The order of the levels of a model metal cluster of 40 electrons with a lowered centre

In the continuum in three dimensions, H = −½∇² + V(r) in atomic units, with V(r) = −0.22/(1 + e^((r − 14)/0.8)) − 0.15e^(−0.03r²). The parameters are round model values. A level's label starts with its number of radial nodes plus one. In what order do the bound levels come, as 40 spin-½ particles fill them, and how short a proof does each step have?

Bounds are rounded outwards (lower ones down, upper ones up), and each staircase's heights away from the curve that it bounds, sometimes with an extra margin. Gaps between levels come from the printed numbers.

At a fixed energy ε, the reduced radial function obeys w″ = Qw, with Q = ℓ(ℓ + 1)/r² + 2(V − ε). By Sturm's theorem its zeros count the sector's levels below ε, and raising Q can only remove zeros. So a staircase above Q can prove that one level is below ε, and a staircase below Q that the next is above. The table lists consecutive levels from a validated integration, with the running number of states. It then gives the gap to the next level, between the middles of their intervals and relative to the lower one's binding energy, a separating ε, and the fewest steps found for the two staircases, with at most 60 each and round radii.

level | E between | states | gap | ε | steps
1s | −0.2576 and −0.2575 | 2 | 21% | −0.23 | 4 + 2
1p | −0.2045 and −0.2044 | 8 | 15% | −0.19 | 9 + 7
2s | −0.1734 and −0.1733 | 10 | 6.6% | −0.168 | 22 + 9
1d | −0.1619 and −0.1618 | 20 | 21% | −0.151 | 9 + 5
2p | −0.12745 and −0.12744 | 26 | 4.7% | – | none found
1f | −0.12143 and −0.12142 | 40 | 34% | −0.1 | 7 + 5
1g | −0.07964 and −0.07963 | 58 | 1.7% | – | none found
3s | −0.07827 and −0.07826 | 60 | 4.4% | – | none found
2d | −0.07485 and −0.07484 | 70 | – | – | –
In this model the 40 particles close the 1f shell, at least 0.0417 below 1g.

Two of these pairs of staircases are written out below. On a step of height ±k², let a be k times its length. Then y = w′/w becomes k(y + k tanh a)/(k + y tanh a) for +k², and k(y − k tan a)/(k + y tan a) for −k². w starts at zero, and the last step adds a zero if it's entered with y < −k. A wall is an infinitely high step, which starts w at zero or ends the count. Each row gives the radius where a step ends, its height (proved in interval arithmetic), a, the new y and the zeros so far. The proof itself uses unrounded a and y.

For 1p < −0.19, Q = 2/r² + 0.38 − 0.44/(1 + e^(1.25r − 17.5)) − 0.3e^(−0.03r²), and a staircase above Q must give at least one zero:
r | height | a | y | zeros
1.25 | wall | – | ∞ | 0
2.35 | 0.934 | 1.063 | 1.228 | 0
3.4 | 0.048 | 0.2300 | 0.5635 | 0
6.5 | −0.097 | 0.9655 | 0.03138 | 0
8.1 | −0.071 | 0.4263 | −0.08509 | 0
10.5 | −0.047 | 0.5203 | −0.2700 | 0
12 | −0.016 | 0.1897 | −0.4988 | 0
14 | 0.17 | 0.8246 | −1.218 | 0
∞ | 0.385 | – | k ≈ 0.6205 | 1

For 2s > −0.19, Q = 0.38 − 0.44/(1 + e^(1.25r − 17.5)) − 0.3e^(−0.03r²), and a staircase below Q must give at most one zero:
r | height | a | y | zeros
2.6 | −0.361 | 1.562 | 0.005186 | 0
6.5 | −0.305 | 2.154 | 0.8547 | 1
8.5 | −0.145 | 0.7616 | 0.1566 | 1
10.5 | −0.094 | 0.6132 | −0.04353 | 1
13 | −0.066 | 0.6423 | −0.2699 | 1
14.5 | 0.036 | 0.2846 | −0.3588 | 1
∞ | 0.226 | – | k ≈ 0.4754 | 1

For 2s < −0.168, Q = 0.336 − 0.44/(1 + e^(1.25r − 17.5)) − 0.3e^(−0.03r²), and a staircase above Q must give at least two zeros:
r | height | a | y | zeros
1.7 | −0.379 | 1.047 | 0.3559 | 0
2.35 | −0.358 | 0.3889 | 0.08905 | 0
2.9 | −0.337 | 0.3193 | −0.09790 | 0
3.4 | −0.316 | 0.2811 | −0.2740 | 0
4 | −0.289 | 0.3226 | −0.5468 | 0
4.8 | −0.254 | 0.4032 | −1.418 | 0
7.3 | −0.164 | 1.012 | 0.4487 | 1
8.1 | −0.145 | 0.3046 | 0.2400 | 1
8.7 | −0.134 | 0.2196 | 0.1381 | 1
9.3 | −0.125 | 0.2121 | 0.05715 | 1
9.8 | −0.118 | 0.1718 | −0.002372 | 1
10.5 | −0.109 | 0.2311 | −0.08020 | 1
11 | −0.101 | 0.1589 | −0.1367 | 1
11.5 | −0.091 | 0.1508 | −0.1960 | 1
12 | −0.074 | 0.1360 | −0.2587 | 1
12.5 | −0.048 | 0.1095 | −0.3251 | 1
13 | −0.007 | 0.04183 | −0.3924 | 1
13.5 | 0.049 | 0.1107 | −0.4573 | 1
14 | 0.116 | 0.1703 | −0.5169 | 1
14.5 | 0.183 | 0.2139 | −0.5726 | 1
16 | 0.303 | 0.8257 | −0.6765 | 1
∞ | 0.337 | – | k ≈ 0.5805 | 2

For 1d > −0.168, Q = 6/r² + 0.336 − 0.44/(1 + e^(1.25r − 17.5)) − 0.3e^(−0.03r²), and a staircase below Q must give no zeros:
r | height | a | y | zeros
2.7 | 0.4779 | 1.867 | 0.7252 | 0
3.8 | 0.1169 | 0.3761 | 0.4813 | 0
4.8 | 0.0061 | 0.07810 | 0.3292 | 0
6 | −0.0392 | 0.2376 | 0.2005 | 0
12.5 | −0.0561 | 1.540 | −0.2627 | 0
13.5 | −0.0099 | 0.09950 | −0.3701 | 0
14.5 | 0.081 | 0.2846 | −0.4554 | 0
22 | 0.2105 | 3.441 | 0.2607 | 0
∞ | 0.3359 | – | k ≈ 0.5796 | 0